Moment hierarchy for a Kitaev–Γ-type model on the honeycomb lattice, K = (1, 1, 1), Γ = 0.2

Spins 1/2 with Pauli matrices σ = (X, Y, Z) sit on the infinite honeycomb lattice. Its 2D cell has eight sites (A1 to A4, B1 to B4), and B3(1,0) is B3 shifted by (1,0) cells. Each cell's twelve bonds form three symmetry classes:
class 1, K₁ = 1: x-bonds A1–B1, A2–B3(1,0), A3–B2(−1,0), A4–B4; y-bonds A1–B1(−1,0), A2–B3, A3–B2, A4–B4(1,0) (making chains)
class 2, K₂ = 1: z-bonds A1–A2, A3–A4 (making dimers)
class 3, K₃ = 1: z-bonds B1–B2, B3–B4(0,−1) (making dimers)
H = Σ K σᵞᵢσᵞⱼ + Γ Σ (σᵅᵢσᵝⱼ + σᵝᵢσᵅⱼ) counts each bond once, with Γ = 0.2. Here γ is the bond's own axis, and α and β are the other two. Bound the ground-state energy per site, e.

Bounds and proved ranges are rounded outwards (lower ends down, upper ends up), and a tiny safety margin can shift even round values. Gaps and percentages come from the printed numbers.

Let k₁, k₂, k₃ be the means of ⟨σᵞσᵞ⟩ over each class and g₁, g₂, g₃ those of ⟨σᵅσᵝ + σᵝσᵅ⟩ over each class. Then e = k₁ + 0.25 k₂ + 0.25 k₃ + 0.2 g₁ + 0.05 g₂ + 0.05 g₃. A symmetry that permutes the bonds' axes permutes X, Y and Z with them, by a rotation that includes time reversal if the permutation is odd. One bond is diagonal in Bell states, with levels −1, −1, 0.6, 1.4. Term by term, e ≥ −(3/2) × 1 = −1.5000.

Any state bounds e from above. These repeat a unit along the given cell vectors, perhaps with commuting or disjoint gates on top, so that interval arithmetic can evaluate them on the infinite lattice.
optimized unit | repeated by | e ≤
eight unentangled spins | (1,0) (0,1) | −0.7 + 10⁻⁶
eight spins with 12 commuting gates exp(−iθSᶻSᶻ), one a bond, in local axes | (1,0) (0,1) | −0.8027
one 16-site and one 8-site cluster | (3,0) (0,1) | −0.8014
one 16-site and one 8-site cluster joined by four 4-site and two 3-site gates | (3,0) (0,1) | −0.8213

The matrix ⟨P†Q⟩ over any list of operators is positive semidefinite in every state. A ground state averaged over symmetries keeps its energy, so entries can be equated under translations and 8 point operations, and many vanish or coincide by spin symmetries and time reversal. Optimizing over the remaining entries, or moments, is a semidefinite program, whose dual certificate is verified in interval arithmetic. Lists are centred on A1 and B1, with 1 included, and reach is the sum of an operator's sites' distances from the centre, in bonds. For example, with A1, B1, B1(−1,0), A2 as sites 0 to 3, the matrix's real part includes
P \ Q | X₀ | X₁ | Y₃ | iZ₀Y₂ | iZ₀Z₁
X₀ | 1 | k₁ | (1/2)g₂ | k₁ | ⟨Y₀Z₁⟩
X₁ | k₁ | 1 | ⟨X₁Y₃⟩ | 0 | ⟨Z₀Y₁⟩
Y₃ | (1/2)g₂ | ⟨X₁Y₃⟩ | 1 | 0 | 0
iZ₀Y₂ | k₁ | 0 | 0 | 1 | ⟨Z₁Y₂⟩
iZ₀Z₁ | ⟨Y₀Z₁⟩ | ⟨Z₀Y₁⟩ | 0 | ⟨Z₁Y₂⟩ | 1

rung | operators added (how many at each centre) | moments | e ≥ | relative gap to −0.8213 | seconds
1 | X, Y, Z to reach 1 (12+12); H's own bond strings to reach 1 (9+9) | 47 | −0.9713 | 18% | <0.1
2 | X, Y, Z to reach 2 (30+30) | 155 | −0.9713 | 18% | <0.1
3 | other Pauli strings on bonds to reach 1 (18+18) | 155 | −0.9140 | 11% | <0.1
4 | products of spins two steps apart to reach 2 (81+81) | 1229 | −0.9018 | 9.8% | 0.7
5 | three-spin products to reach 2 (81+81) | 1229 | −0.9014 | 9.8% | 1
6 | H's own bond strings to reach 5 (63+63); other Pauli strings on bonds to reach 3 (54+54) | 6296 | −0.8780 | 6.9% | 43
Three-spin products live on connected triples.

Starting from rung 5's −0.9014, each group of operators is either dropped or extended by one shell, and the extensions' gains were used to choose rung 6:
operators | e ≥ if dropped | next reach (how many) | moments | e ≥ if extended
X, Y, Z | −0.9016 | not run | – | –
H's own bond strings | −0.9014 | 3 (27+27) | 2119 | −0.8983
other Pauli strings on bonds | −0.9014 | 3 (54+54) | 3140 | −0.8953
products of spins two steps apart | −0.9132 | not run | – | –
three-spin products | −0.9018 | not run | – | –
Dropping products of spins two steps apart costs most, 0.0118 or 15% of that rung's gap. Of the extensions that were run, that of other Pauli strings on bonds gains most, 0.0061 or 7.6% of that rung's gap. Adding other Pauli strings on bonds gained 0.0573 at first, but none of that is lost by dropping them now.

Rung 6 raises the −1.5000 found by hand to −0.8780, with a separate certificate that isn't printed. So −0.8780 ≤ e ≤ −0.8213, which is 0.1213 to 0.1780 below the unentangled state's −0.7. Diagonalizing 16 sites with periods (2,0) (0,1) gives an uncertified −0.8396. Minimizing and maximizing a mean under rung 5 and e ≤ −0.8213 bounds it too.
symmetry-averaged mean | rung 6, uncertified | best trial state | proved range
k₁ | −0.530 | −0.476 | −0.689 to −0.317
k₂ | −0.531 | −0.499 | −0.866 to 0.017
k₃ | −0.528 | −0.472 | not run
g₁ | −0.276 | −0.362 | not run
g₂ | −0.267 | −0.226 | not run
g₃ | −0.289 | −0.372 | −0.924 to 0.529

At other values of Γ, rung 5 and a state with commuting gates, its repeating unit and angles chosen afresh for each row, give these bounds, beside some of the rung's uncertified means:
Γ | e ≥ | e ≤ | relative gap | g₁ | g₂ | g₃
−0.4 | −0.9760 | −0.8918 | 9.4% | 0.32 | 0.33 | 0.34
−0.2 | −0.8975 | −0.7794 | 15% | 0.19 | 0.21 | 0.19
0 | −0.8661 | −0.7204 | 20% | 0.00 | 0.00 | 0.00
0.4 | −0.9949 | −0.9480 | 4.9% | −0.39 | −0.36 | −0.40
0.6 | −1.1318 | −1.1179 | 1.2% | −0.53 | −0.51 | −0.53
1 | −1.5001 | −1.4999 | 0.013% | −0.67 | −0.67 | −0.67